Finite-size gap criteria for a 4-state chain with a matrix-product ground state

On an infinite chain with the states |0⟩, |1⟩, |2⟩, |3⟩, Ω has amplitudes ⋯A(s₁)A(s₂)⋯, where
A(0) = [[1,2], [2,1]]
A(1) = [[1,1], [−2,1]]
A(2) = [[0,2], [−1,−1]]
A(3) = [[1,−1], [0,1]]
In H = Σhᵢ, each h projects 2 adjacent sites on the kernel of their density matrix in Ω. Bound the bulk gap Δ.

All bounds are rounded outwards (lower ones down, upper ones up). The percentage width comes from the printed bounds, as does the percentage after “at least”, which is rounded down.

The entries of A(s₁)A(s₂) give the 2-site states that occur in Ω:
(1,1): 5|00⟩ − 3|01⟩ − 2|02⟩ + |03⟩ + 3|10⟩ − |11⟩ − |12⟩ + |13⟩ + 4|20⟩ − 4|21⟩ − 2|22⟩ − |30⟩ + 3|31⟩ + |32⟩ + |33⟩
(1,2): 4|00⟩ + 3|01⟩ + |03⟩ + 3|10⟩ + 2|11⟩ + |12⟩ + 2|20⟩ + 2|21⟩ − 2|22⟩ + 2|23⟩ + |30⟩ + 3|32⟩ − 2|33⟩
(2,1): 4|00⟩ − |02⟩ + 2|03⟩ − 4|11⟩ − |12⟩ − 2|13⟩ − 3|20⟩ + |21⟩ + |22⟩ − |23⟩ + 2|30⟩ − 2|31⟩ − |32⟩
(2,2): 5|00⟩ + 3|01⟩ + 3|02⟩ − |03⟩ − 3|10⟩ − |11⟩ − 5|12⟩ + 3|13⟩ − 3|20⟩ − 2|21⟩ − |22⟩ + |30⟩ + |31⟩ − |32⟩ + |33⟩
They span 4 of 16 dimensions. Products of length 1 span all 2×2 matrices and 2 sites have exactly 4 zero-energy states. So on any longer stretch those differ only by their end indices, and Ω is the infinite chain's only one. The range of h is the orthogonal complement, spanned by these vectors:
|03⟩ + |13⟩ − |30⟩ − |31⟩
|01⟩ + |10⟩ − |23⟩ − |30⟩ − |32⟩
|02⟩ + |10⟩ + |12⟩ − |20⟩ − |21⟩
|10⟩ + |13⟩ + |21⟩ − |32⟩ + |33⟩
|12⟩ + |13⟩ − |21⟩ + |30⟩ − |31⟩
|01⟩ + |03⟩ + |12⟩ + |31⟩ − |32⟩ + |33⟩
|02⟩ − |13⟩ + |20⟩ + |23⟩ + |30⟩ − |32⟩ + |33⟩
|00⟩ − |03⟩ − |10⟩ + 2|12⟩ + |33⟩
|01⟩ + |10⟩ + 2|22⟩ + |31⟩ + |33⟩
|01⟩ − |11⟩ + |12⟩ − |21⟩ + |23⟩ − |30⟩ − |32⟩ − |33⟩
|02⟩ − |10⟩ − |11⟩ + |12⟩ + |20⟩ + |30⟩ + |32⟩ + |33⟩
|12⟩ − |20⟩ − |22⟩ + |32⟩ + 2|33⟩

H² is H plus anticommutators, and only those of overlapping terms can be negative. Projectors obey {h₁,h₂} ≥ −c(h₁ + h₂), where c² is the largest eigenvalue x < 1 of h₁h₂. Its distinct blocks with such an x above 0:
On the 64 states connected to |000⟩ h₁ and h₂ have ranks 48 and 48; x = 0.3646
So c ≤ 0.604: H² ≥ (1 − 2c)H has coefficient −0.208 and fails.

Finite-size criteria. Let εₘ be the least nonzero level of m consecutive terms. Here ε₄ ≥ 0.3097, so for weights wⱼ the translates of (Σwⱼhⱼ)² sum to at least ε₄(Σwⱼ)²H/4, by Cauchy–Schwarz. That sum counts the products of terms n apart with weight qₙ = Σwⱼwⱼ₊ₙ. Compared with q₁H², it lacks only products of commuting terms, which are ≥ 0, and h² = h bounds its excess.
Knabe's flat weights: w = (1, 1, 1, 1), q = (4, 3, 2, 1), so 3H² + H ≥ (4²/4)·0.3097H, and Δ ≥ 0.0796.
Gosset and Mozgunov's j(m + 1 − j): w = (2, 3, 3, 2), q = (26, 21, 12, 4), so 21H² + 5H ≥ (10²/4)·0.3097H, and Δ ≥ 0.130.

The transfer map E(X) = ΣA(s)XA(s)ᵀ is [[3,2,2,10], [0,3,0,0], [0,0,3,0], [9,1,1,4]] on X₁₁,X₁₂,X₂₁,X₂₂. From (x + 6)(x − 3)²(x − 13) = 0 its top eigenvalue is λ = 13, with left eigenvector L = [[45,14], [14,50]] and right R = diag(1, 1). The next in modulus is −6, so the correlation length is 1.29.

One site has density matrix [[587,27,16,47], [27,312,140,22], [16,140,224,−112], [47,22,−112,112]]/1235. A single mode Σₓe^(ikx)(Oₓ − ⟨O⟩)Ω is orthogonal to Ω, so Δ is at most its energy f/S, where f and S are the Fourier sums over all x of ⟨O₀†HOₓ⟩ and of the connected Cₓ = ⟨O₀†Oₓ⟩. Cₓ and S come from unrounded values. The 9 best distinct bounds from the |s⟩⟨t|, with k the best multiple of π/2 or π/3 for each O:
O | ⟨O⟩ | C₀, C₁, C₂ | f | k | S | Δ ≤
|0⟩⟨0| | 0.475 | 0.249, 0.0865, 0.0208 | 0.2754 + 0.06494 cos k | 0 | 0.4757 | 0.716
|0⟩⟨1| | 27/1235 | 0.252, −0.0285, 0.0344 | 0.2566 − 0.01068 cos k | π | 0.4222 | 0.634
|0⟩⟨2| | 16/1235 | 0.181, −0.0343, 0.0294 | 0.1886 − 0.02450 cos k | π | 0.3495 | 0.610
|0⟩⟨3| | 47/1235 | 0.0892, 0.00789, 0.00693 | 0.108 + 0.0134 cos k | 0 | 0.119 | 1.03
|1⟩⟨0| | 27/1235 | 0.475, −0.0285, 0.0344 | 0.601 − 0.00854 cos k | π | 0.645 | 0.946
|1⟩⟨1| | 24/95 | 0.189, 0.00662, 0.00646 | 0.267 + 0.0239 cos k | π | 0.193 | 1.26
|1⟩⟨2| | 28/247 | 0.169, 0.0241, 0.00472 | 0.2499 + 0.007511 cos k | 0 | 0.2298 | 1.13
|1⟩⟨3| | 22/1235 | 0.0904, 0.0229, 0.00551 | 0.1164 + 0.01384 cos k | 0 | 0.1503 | 0.867
|2⟩⟨0| | 16/1235 | 0.475, −0.0343, 0.0294 | 0.708 − 0.0156 cos k | π | 0.643 | 1.13
Optimizing a plane wave of one tensor B that replaces the A's on 1, 2, 3, 4 sites (12, 48, 192, 768 parameters, 4 s) gives Δ ≤ 0.210, 0.206, 0.205, 0.205 at k = π.

The lower bounds from each length follow. A semidefinite program also finds a γ for which H² − γH splits into positive m-term pieces and positive distant products, so Δ ≥ γ.
m | largest matrix | εₘ ≥ | Knabe | Gosset–Mozgunov | unknowns in the program | γ | seconds
2 | 64 | 0.3961 | none | none | 78 | 0.0289 | 0.06
3 | 256 | 0.3583 | 0.0374 | 0.0809 | 1830 | 0.194 | 4
4 | 1024 | 0.3097 | 0.0796 | 0.130 | – | not run | 1

So 0.194 ≤ Δ ≤ 0.205, a width of 5.4% of the upper bound. The level ε₄ exceeds Δ by at least 51%.

Multiplying A(2) by t and rebuilding h gives these brackets, from γ on 3 terms and B on 3 sites:
t | correlation length | Δ
1/3 | 0.925 | 0.168 to 0.188
1/2 | 0.998 | 0.194 to 0.213
1 | 1.29 | 0.194 to 0.205
2 | 1.43 | 0.0859 to 0.123
3 | 2.12 | 0 to 0.0534